Exactly solvable pieces for the SU(4) Heisenberg model on a partly bond-decorated triakis triangular lattice, J = (1, 1/2)

SU(4) spins, each with four colours, sit on the infinite triakis triangular lattice with an extra site on each bond of one kind. Its 2D cell has six sites (A, B1, B2, C1 to C3), and C1(0,1) is C1 shifted by (0,1) cells. Each cell's twelve bonds form two symmetry classes:
class 1, J₁ = 1: A–C1, A–C1(0,1), A–C2, A–C2(−1,1), A–C3, A–C3(−1,0) (making a connected net)
class 2, J₂ = 1/2: A–B1, A–B1(−1,0), A–B1(0,−1), A–B2, A–B2(1,0), A–B2(0,1) (original bonds, making a connected net)
H = Σ J Pᵢⱼ counts each bond once, and Pᵢⱼ swaps two sites' colours. Bound the ground-state energy per site, e.

Decimal bounds are rounded outwards (lower ones down, upper ones up). Gaps and percentages come from the printed numbers.

Let pₖ be the mean of ⟨P⟩ over class k. The classes have 1 and 1 bonds per site, so e = p₁ + (1/2)p₂. An operator inequality on a small piece, averaged over its symmetry copies, constrains p₁ and p₂ in any state. Minimizing e under such constraints gives a lower bound. A piece's sites are numbered as listed. The sum C of all swaps within a set equals Σ (column − row) over the boxes of its Young diagram, which has at most four rows, and subsets' diagrams combine by the Littlewood–Richardson rule. Diagrams are given by row lengths, in the order of the C terms.

Single bonds allow −1 ≤ p₁, p₂ ≤ 1, so e ≥ −3/2, with the optimum p = (−1, −1).

Stars.
(a) On the six-arm star {A, C1, C2, C3, C1(0,1), C3(−1,0), C2(−1,1)}, P₁₂+P₁₃+P₁₄+P₁₅+P₁₆+P₁₇ = C(1…7) − C(2…7) has minimum −3, at [2³,1] [2³] (C = −6, −3), [3,2,1,1] [3,2,1] (C = −3, 0) and [4,1³] [4,1,1] (C = 0, 3), and next −2. Its six bonds of class 1 give 6p₁ ≥ −3, which the last optimum's −6 violates.
(b) On the twelve-arm star {A, B1, B2, C1, C2, C3, B1(−1,0), B1(0,−1), B2(1,0), B2(0,1), C1(0,1), C3(−1,0), C2(−1,1)}, P₁₂+P₁₃+P₁₄+P₁₅+P₁₆+P₁₇+P₁₈+P₁₉+P₁,₁₀+P₁,₁₁+P₁,₁₂+P₁,₁₃ = C(1…13) − C(2…13) has minimum −3, at [4³,1] [4³] (C = 3, 6), [5,4,3,1] [5,4,3] (C = 6, 9), [5,5,2,1] [5,5,2] (C = 9, 12) and others, and next −2. Its six class-1 and six class-2 bonds give 6p₁ + 6p₂ ≥ −3, which the last optimum's −12 violates.
By (a) and (b), e = (1/12)(6p₁) + (1/12)(6p₁ + 6p₂) ≥ −1/4 − 1/4 = −1/2, now at p = (−1/2, 0).

Complete multipartite pieces.
(c) On the complete bipartite graph of 2 + 3 sites {A, A(1,0), B1, C3, B2(1,0)}, P₁₃+P₁₄+P₁₅+P₂₃+P₂₄+P₂₅ = C(1…5) − C(3…5) − C(1,2) has minimum −4, at [2,1³] [2,1] [1,1] (C = −5, 0, −1), and next −3, for example at [2,1³] [1³] [2] (C = −5, −3, 1). Its bonds 1–4, 2–4 (class 1) and 1–3, 1–5, 2–3, 2–5 (class 2) give 2p₁ + 4p₂ ≥ −4, which the last optimum's −1 satisfies.
They gain nothing, as p = (−1/2, 0) still satisfies all 3 inequalities kept for these pieces. The others are 4p₂ ≥ −4, from equal weights on the square {A, A(1,0), B1, B2(1,0)} (opposite corners first); and 2p₁ + 2p₂ ≥ −4, from equal weights on the square {A, A(1,0), B1, C3} (opposite corners first).

Trial states give upper bounds.
A group of n sites, antisymmetrized in n colours, has P = −1 inside. Between groups of n and m sites with s colours in common, ⟨P⟩ = s/(nm).
Colour {A, C1, C3} with 1,2,3, {B1} with 4, {B2} with 4 and {C2} with 4, and repeat in every cell. Then p₁ = (2 × (−1) + 2 × 0 + 2 × 1/3)/6 = −2/9 and p₂ = 0, so e ≤ −2/9 < −0.2222.
Colour {A, C1, C3, C2(−1,1)} with 1,2,3,4, {B1} with 1 and {B2} with 1, and repeat in every cell. Then p₁ = (3 × (−1) + 3 × 1/4)/6 = −3/8 and p₂ = 1/4, so e ≤ −1/4 = −0.25.
Random colours have e = 3/8, and the second state gains 5/8 on that.

Each row keeps the pieces above it, except in the last column. Gaps run from the exact fractions above to the −1/4 of the second state, relative to that gain.
pieces added | inequalities kept for these pieces (the strongest for each left side) | e ≥ | gap | e ≥ from these and single bonds
single bonds | 4 | −1.5000 | 200% | −1.5000
stars | 7 | −0.5000 | 40% | −0.5000
complete multipartite pieces | 3 | −0.5000 | 40% | −1.2500
The last column also rests on:
  for complete multipartite pieces, e = (3/4)p₁ + (1/8)(2p₁ + 4p₂) ≥ −3/4 − 1/2 = −5/4
Of the inequalities kept in all rows together, five aren't printed above, as no bound in the table needs them.

So −0.5000 ≤ e ≤ −0.2500. The second state leaves slack 3/4 in (a) and 9/4 in (b). Multiplied by 1/12 and 1/12, that is 25% and 75% of the gap of 1/4. With e ≤ −1/4, single bonds and the lettered inequalities force −0.500 ≤ p₁ ≤ 0.000; −0.500 ≤ p₂ ≤ 0.500.

Varying J₂ alone also uses:
  6p₂ ≥ −3, from equal weights on the six-arm star {A, B1, B2, B1(−1,0), B1(0,−1), B2(1,0), B2(0,1)}
The bound is then a broken line:
J₂ | optimal p | e ≥
0 to 1 | (−1/2, 0) | −1/2
1 to 2 | (0, −1/2) | −(1/2)J₂